Moment bounds for a linear bridge between formally t₂g² and t₂g⁴ ions

The cluster has eight orbitals and 10 electrons, with model parameters in eV:
- ion A: orbitals xz, yz and xy at ε = −1.4, with xy raised by 0.5; U = 4, J = 0.6
- ligand L: orbitals x and y at ε = 0; no interaction
- ion B: orbitals xz, yz and xy at ε = −7.8, with xy raised by 0.5; U = 4, J = 0.6
Each atom has Σ εᵢnᵢ + U Σ nᵢ↑nᵢ↓, plus Kanamori's (U − 5J/2)nᵢnⱼ − 2J Sᵢ·Sⱼ + J(c†ᵢ↑c†ᵢ↓cⱼ↓cⱼ↑ + h.c.) for each pair of its orbitals. The hopping −t Σσ (c†ᵢσ cⱼσ + h.c.) has t = 0.7 for A(xz)–L(x), A(yz)–L(y), B(xz)–L(x) and B(yz)–L(y).

E(S) is this finite model's lowest energy with total spin S, measured from −15.1 eV, the rounded minimum without hopping. Do high-degree operators on single atoms or bilinears between atoms give the better lower bound?

Bounds are rounded outwards (lower ones down, upper ones up). Gaps and percentages come from the printed numbers, and those marked ≤ are rounded up.

Writing n(s) for n electrons with spin s, the interacting atoms have these lowest energies at and near their fillings:
- A: 1(1/2) at −1.4; 2(0) at 0.6; 2(1) at −0.6; 3(1/2) at 4.519; 3(3/2) at 2.9
- B: 3(1/2) at −14.681; 3(3/2) at −16.3; 4(0) at −13.566; 4(1) at −14.5; 5(1/2) at −10.5

Without hopping, a lowest state has 2(1) on A, 4(0) on L and 4(1) on B, at −0.6 − 14.5. With it, numerical eigenvectors give E(0) ≤ −0.3114, E(1) ≤ −0.3067, E(2) ≤ −0.2968 and E(3) ≤ 1.1304. For certified lower bounds we minimize ⟨H⟩ over symmetric moments that make ⟨X†Y⟩ positive semidefinite for X and Y in one list for the whole cluster, in a state annihilated by Σnᵢ − 10, by the total Sᶻ − S and S⁺, and by operators that lead to an impossible sector. The list always has 1, c, c† and the bilinears within each atom.

One route adds the bilinears between atoms, which gives the D, Q and G conditions. The other makes each interacting atom's density matrix positive, and adds the spin-½ parts of its cubic operators c†cc and quintic ones c†c†ccc, with adjoints, in which just one orbital, a hopping one, appears an odd number of times. For example, with A's orbitals numbered in order, the commutator of c₁↑ with that atom's energy is −1.4c₁↑ + 4n₁↓c₁↑ + 2.2n₂↑c₁↑ + 2.8n₂↓c₁↑ − 0.6S⁻₂c₁↓ + 0.6c†₁↓c₂↓c₂↑ + 2.2n₃↑c₁↑ + 2.8n₃↓c₁↑ − 0.6S⁻₃c₁↓ + 0.6c†₁↓c₃↓c₃↑. Spin dressing adds Sᶻc↑ + S⁻c↓, with an ion's spin and another atom's hopping electron.

constraints | moments for each S | seconds | E(0) ≥ | E(1) ≥ | E(2) ≥ | gap/|E(0)|
atomic density matrices | 117, 232, 232 | 0.9 | −0.816 | −0.753 | −0.415 | 162%
those + cubic | 194, 386, 386 | 1.4 | −0.432 | −0.412 | −0.3141 | 39%
those + cubic + quintic | 897, 1792, 1792 | 30 | −0.3941 | −0.3842 | −0.3130 | 27%
DQG | 157, 366, 366 | 1.2 | −0.3500 | −0.3375 | −0.2970 | 12%
DQG + atomic density matrices | 195, 442, 442 | 2.6 | −0.3240 | −0.3107 | −0.2970 | 4.0%
both routes | 947, 1946, 1946 | 31 | −0.3186 | −0.3082 | −0.2970 | 2.3%
both + spin dressing | 1109, 2312, 2312 | 50 | −0.3160 | −0.3081 | −0.2970 | 1.5%

For the singlet, which hopping takes down to −0.311 eV, the atomic route leaves 2.1 times the gap that DQG does. The trial states put the triplet 4.7 meV above the singlet, and the table proves at least 3.3 meV. These are some uncertified optimal moments for S = 0, each rounded on its own, where a hop is Σσ (c†c + h.c.).

mean of | first row | with cubic | DQG | last row | trial state, symmetrized
electrons in A(xz) | 1.000 | 0.982 | 0.970 | 1.013 | 1.016
electrons in A(xy) | 0.233 | 0.148 | 0.222 | 0.010 | 0.001
electrons in L(x) | 1.883 | 1.937 | 1.957 | 1.965 | 1.967
electrons in B(xz) | 1.500 | 1.507 | 1.462 | 1.517 | 1.517
electrons in B(xy) | 1.000 | 1.000 | 1.000 | 1.000 | 1.000
spin squared on A | 2.408 | 2.115 | 2.166 | 1.954 | 1.953
spin squared on B | 2.000 | 1.979 | 2.127 | 1.955 | 1.956
hop A(xz)–L(x) | 0.683 | 0.421 | 0.304 | 0.281 | 0.270
hop L(x)–B(xz) | 0.483 | 0.269 | 0.241 | 0.190 | 0.182
spin product of A and B | −2.117 | −2.019 | −2.115 | −1.929 | −1.931

Scaling every hopping changes the comparison as follows.

S | factor | E(S) ≤ | with cubic | gap | DQG | gap
0 | 0.25 | −0.0191 | −0.0240 | 26% | −0.0231 | 21%
0 | 0.5 | −0.0768 | −0.0982 | 28% | −0.0841 | 9.5%
0 | 2 | −1.8021 | −2.151 | 19% | −1.946 | 8.0%
0 | 4 | −7.2711 | −8.055 | 11% | −7.380 | 1.5%
1 | 0.25 | −0.0191 | −0.0227 | 19% | −0.0231 | 21%
1 | 0.5 | −0.0765 | −0.0936 | 22% | −0.0832 | 8.8%
1 | 2 | −1.7128 | −2.066 | 21% | −1.815 | 6.0%
1 | 4 | −7.1645 | −7.819 | 9.1% | −7.2288 | 0.90%
2 | 0.25 | −0.019079 | −0.01989 | 4.3% | −0.019081 | ≤0.02%
2 | 0.5 | −0.075868 | −0.0793 | 4.5% | −0.075876 | ≤0.02%
2 | 2 | −1.4038 | −1.604 | 14% | −1.4059 | 0.15%
2 | 4 | −5.6129 | −6.169 | 9.9% | −5.6255 | 0.22%